Two bosons in a triple well, in one dimension

Two bosons (ħ = m = 1) move in the continuum on the whole line, in the potential v(x) = −3/cosh²(x + 2.5) − 2/cosh²(x) − 2/cosh²(x − 2.5). They have the Rydberg-dressed repulsion w(r) = 0.5/[1 + (r/2)⁶]. E is the lowest level, and E′ the second level.

Bounds, including those on v and orbital energies, are rounded outwards (lower ones down, upper ones up). Gaps come from the printed numbers.

Cutting the line at ±8 with Neumann conditions can only lower E, and v ≥ −0.001 outside. With one or two particles out there, their repulsion dropped and the rest bounded as below, the energy is at least −2.119 − 0.001 = −2.120 or −2 × 0.001 = −0.002. So a lower bound for |x| < 8 holds on the whole line, up to −2.120.

Inside the cuts, orbitals 1 to 4 have energies of at least −2.119, −1.527, −1.240, −0.614. Dropping w gives E ≥ −2 × 2.119 = −4.238.

A preliminary trial state gives E ≤ −3.78. Bazley's inequality w ≥ P[P(w + c)⁻¹P]⁻¹P − c holds for any projection P and shift c > 0. If P keeps the orbital products with energy under the cutoff −3.78 + c, all others stay at or above −3.78, and a finite matrix gives the bound. For the orbitals (1,1) alone, ⟨w⟩ ≈ 0.466 would become 1/1.890 − 0.1 ≈ 0.429 at c = 0.1. The cutoff −3.68 keeps one state and gives −3.808. The best trial state's main configurations in the first eight orbitals have these uncertified weights.
orbitals | energy | in that matrix's lowest state | in the best trial state
(1,1) | −2 × 2.119 = −4.238 | 1.0000 | 0.9578
(1,2) | −2.119 − 1.527 = −3.646 | left out | 0.0392
(2,2) | −2 × 1.527 = −3.054 | left out | 0.0010
(1,4) | −2.119 − 0.614 = −2.733 | left out | 0.0009
(2,3) | −1.527 − 1.240 = −2.767 | left out | 0.0005
all others | – | under 0.0005 | 0.0006

Rayleigh–Ritz with walls at ±8 gives upper bounds, and gaps are relative to w's effect, 0.452.
c | cutoff | Neumann states | lower | upper | gap | time
0.1 | −3.68 | 1 | −3.808 | −3.771 | 8.2% | 30 ms
0.7 | −3.08 | 3 | −3.7886 | −3.7816 | 1.5% | 30 ms
1.5 | −2.28 | 8 | −3.7863 | −3.7847 | 0.35% | 30 ms
3 | −0.78 | 27 | −3.78586 | −3.78559 | 0.060% | 30 ms
5 | 1.22 | 70 | −3.785771 | −3.785672 | 0.022% | 40 ms
10 | 6.22 | 180 | −3.7857473 | −3.7857419 | 0.0012% | 60 ms
So −3.7857473 ≤ E ≤ −3.7857419. The trial state has ⟨w⟩ ≈ 0.423 and largest natural occupations 1.993, 0.007, under 0.001, under 0.001, with 1.74, 0.24 and 0.02 particles nearest to x = −2.5, 0 and 2.5.

The same method encloses the other states.
state | bound without w (inside the cuts) | main orbitals and weight | lower | upper | minus E
second level | −3.646 | (1,2), 82% | −3.5327269 | −3.5327226 | [0.2530150, 0.2530247]
third level | −3.359 | (1,3), 83% | −3.2161636 | −3.2161535 | [0.5695783, 0.5695938]

Other repulsions give:
w | E | E′ − E
0.05/[1 + (r/2)⁶] | [−4.19060, −4.19059] | [0.56086, 0.56088]
0.125/[1 + (r/2)⁶] | [−4.12120, −4.12119] | [0.51234, 0.51236]
0.25/[1 + (r/2)⁶] | [−4.00672, −4.00670] | [0.42729, 0.42732]
0.75/[1 + (r/2)⁶] | [−3.60201, −3.60200] | [0.13033, 0.13035]